A lower bound from overlapping impurity models for an octagonal bipyramid in the Hubbard model

The 10 sites have one orbital each, and the 24 bonds are 1–2–…–9, 1–8, 1–9, 1–10, 2–9, 2–10, 3–9, 3–10, 4–9, 4–10, 5–9, 5–10, 6–9, 6–10, 7–9, 7–10 and 8–10. The Hamiltonian is H = −t Σ hᵢⱼ + U Σ nᵢ↑nᵢ↓, where hᵢⱼ = Σσ (c†ᵢσ cⱼσ + h.c.) hops along a bond. Here t = −1 and U = 2, so energies are in units of |t|.

We bound E₀, the lowest energy of this finite lattice model with six electrons, by writing H as small impurity models plus free electrons.

Bounds are rounded outwards (lower ones down, upper ones up). Gaps and their percentages come from the printed numbers.

The one-electron levels are −3.123, −2, −1.414 (twice), 0 (three times), 1.414 (twice) and 5.123, so six free electrons leave an open shell, with two in the two orbitals at −1.414. The best determinant found, with Sᶻ = 1, gives −11.527 and a Lanczos vector of spin 1 over 14,400 determinants gives E₀ ≤ −11.833. The difference, 0.306, serves as the correlation energy.

Let P be the spin-summed density matrix of free electrons at a temperature τ. For τ = 0.5, the best of seven tried for single sites, the chemical potential is −1.36 and the occupations, each rounded from its full value, are 1.94, 1.56, 1.05 (×2), 0.12 (×3), 0.01 (×2) and under 0.01. In P, site i is tied to just one other orbital, its bath fᵢ ∝ Σ Pᵢⱼcⱼ over j ≠ i. Since 2n↑n↓ = (n − 1)² + (n − 1), we take from H, for each site, the two-orbital piece (nᵢ − 1)² − vΣσ(c†ᵢσfᵢσ + h.c.) + a(nᵢ − 1) + b(Σσ f†ᵢσfᵢσ − 1), with fᵢ normalized. What remains has no interaction, and the lowest energies of all the parts add up to a lower bound, although the fᵢ overlap. A piece's lowest energy is taken over all electron numbers. Below, fᵢ is row i of 100P, rounded and without its smallest entries, for the first of the equivalent sites; v, a and b are tuned; and the slack is the piece's mean in the symmetry-averaged trial state less its bound.

sites | fᵢ ∝ | v | a | b | energy ≥ | slack
1, 2, 3, 4, 5, 6, 7, 8 | −29c₂ − 29c₈ + 26c₃ + 26c₇ − 24c₉ − 24c₁₀ + 8c₄ + 8c₆ + 5c₅ | 0.4 | 1.19 | 0.23 | −0.6138 | 0.060
9, 10 | 54c₁₀ − 24c₁ − 24c₂ − 24c₃ − 24c₄ − 24c₅ − 24c₆ − 24c₇ − 24c₈ | 0.92 | 1.04 | −0.09 | −1.6029 | 0.028

The 10 pieces add up to at least −8.1162. H's one-body matrix less theirs has eigenvalues e = −2.507, −2.151, −2.148 (twice), −2.147, −1.878 (twice), −0.646 (twice) and 2.889, and the remainder is Σ e(n − 1) over those orbitals, plus (U/2)(6 − 10) = −4. With 6 electrons Σ e(n − 1) is at least −0.352, so E₀ ≥ −4 − 0.352 − 8.1162 = −12.4682. The 10 pieces' slacks add up to 0.536, which is 84% of the 0.6352 between this and the upper bound.

With P unrounded, τ sets how far the baths reach. A piece can also be a bond with its baths (orthogonalized to it and each other), any one-body terms and tuned shares of U. Each bound is found and verified in about 0.08 s for sites and 0.2 s for bonds, and gaps are shares of the correlation energy.

τ | neighbours' share of Σ Pᵢⱼ², i ≠ j | E₀ ≥ from 10 sites | gap | E₀ ≥ from 24 bonds | gap
0.1 | 57% | −12.564 | 239% | −12.415 | 190%
0.2 | 58% | −12.510 | 221% | −12.377 | 178%
0.3 | 59% | −12.451 | 202% | −12.331 | 163%
0.5 | 64% | −12.447 | 201% | −12.279 | 146%
0.7 | 69% | −12.498 | 217% | −12.254 | 138%
1 | 75% | −12.530 | 228% | −12.256 | 138%
2 | 90% | −12.544 | 232% | −12.287 | 148%

At τ = 0.7, the 72 connected triples with their baths (up to six orbitals, 29 s) give E₀ ≥ −12.020, a gap of 61%. Without baths, the bounds and gaps are −13.075 (406%) for sites, −13.076 (406%) for bonds, −12.922 (356%) for triples and −12.787 (312%) for connected sets of four. At best, −12.020 ≤ E₀ ≤ −11.833. At other U, the best of those temperatures give:

U | best determinant | E₀ ≤ | τ | E₀ ≥ from sites | gap | τ | E₀ ≥ from bonds | gap
0.5 | −12.6872 | −12.7073 | 0.3 | −12.9030 | 974% | 1 | −12.8446 | 683%
1 | −12.300 | −12.379 | 0.3 | −12.743 | 461% | 1 | −12.631 | 319%
4 | −10.205 | −11.087 | 0.5 | −12.015 | 105% | 1 | −11.778 | 78%
8 | −8.834 | −10.341 | 2 | −11.621 | 85% | 2 | −11.365 | 68%